7 repelling beads joined by 10 springs

Classical beads a to g move in a plane. Each of the springs ab, ad, ag, bc, bg, cd, ce, de, ef, fg has the energy r²/2, and each of the 21 pairs of beads adds −ln r, r being their distance. Springs can cross. Enclose the lowest energy E₀.

Bounds are rounded outwards (lower ones down, upper ones up), the best c down, and energies in other dimensions up. Unless stated otherwise, gaps come from the printed bounds, and shares of the gap are rounded so that they add up.

For any w > 0, −ln r ≥ m(w) − wr²/2 with m = (1 + ln w)/2, and equality at w = 1/r². Giving each pair a weight w leaves Σ m(w) plus a quadratic form in the positions, with the matrix Ω = L − L(w), where L is the springs' graph Laplacian and L(w) that of the weights. So Ω ⪰ 0 proves E₀ ≥ Σ m(w).

Equal weights. The degrees are 3, 3, 3, 3, 3, 2, 3, and det(λ − L) = λ(λ − 3)(λ − 5)(λ² − 6λ + 7)². Its lowest nonzero root, 1.5858, must cover the eigenvalue 7w of L(w), so w = 0.2265 (rounded down) and E₀ ≥ −5.10.

Paths. There are 10, 11 pairs at graph distances D = 1, 2. Try w = c/D². By Cauchy–Schwarz a pair's r² is at most D times the sum of r² along a shortest path, so it loads each spring there by c/D, shared equally among such paths. The loads, divided by c, are
ad bc ef fg: 1 + 3/2 = 2.5
ag bg ce de: 1 + 2/2 = 2
ab cd: 1 + 1/2 = 1.5
Loads up to 1 keep Ω ⪰ 0, so c ≈ 0.4000. The unrounded c gives m ≈ 0.0419, −0.6513 and E₀ ≥ −6.75. Testing Ω directly allows c = 0.5395, for −3.61.

Free weights. E is convex in the Gram matrix of the beads, so its minimum in 6 dimensions is easy to find, and its unrounded distances give the best w, here rounded down.
pairs | D | r | w | m | r in 2D
ab cd | 1 | 1.103 | 0.822 | 0.4020 | 0.86–0.87
ad bc | 1 | 1.665 | 0.36 | −0.0108 | 1.71–1.74
ag bg ce de | 1 | 1.374 | 0.529 | 0.1816 | 1.03–1.76
ef fg | 1 | 1.654 | 0.365 | −0.0039 | 1.65–1.70
ac bd | 2 | 1.997 | 0.25 | −0.1931 | 1.42–2.33
ae be cg dg | 2 | 2.426 | 0.169 | −0.3889 | 1.91–2.73
af bf cf df | 2 | 2.546 | 0.154 | −0.4354 | 2.06–2.91
eg | 2 | 2.400 | 0.173 | −0.3772 | 2.44
Ω has the diagonal 0.716, 0.716, 0.716, 0.716, 1.066, 0.654, 1.066, and exact elimination finds only the positive pivots 0.716, 0.672, 0.132, 0.02, 0.008, 0.008. So E₀ ≥ −2.56. Weights of 14 digits (<0.01 s) give −2.54, and with the best of 150 descents in 2D,
−2.54 ≤ E₀ ≤ −1.95.

Relative to the spring energy, which the virial theorem fixes at 10.5, the gap is 30% with equal weights, 46% with paths, 16% with the best c and 5.6% with free weights. The relaxed optimum spans 3 dimensions (numerically), with Σx² = 5.65, 5.16, 1.22 along its principal axes. The trial has Σx² = 6.43, 5.93. Of the gap, from unrounded values, 2.3% is the quadratic form Ω, and the tangents lose 97.7%, led by the rows of ag (33.3%), ac (20.7%) and ab (16.9%). The best energies found in 1D (1.83) and in 3D (−2.53) obey the same bound.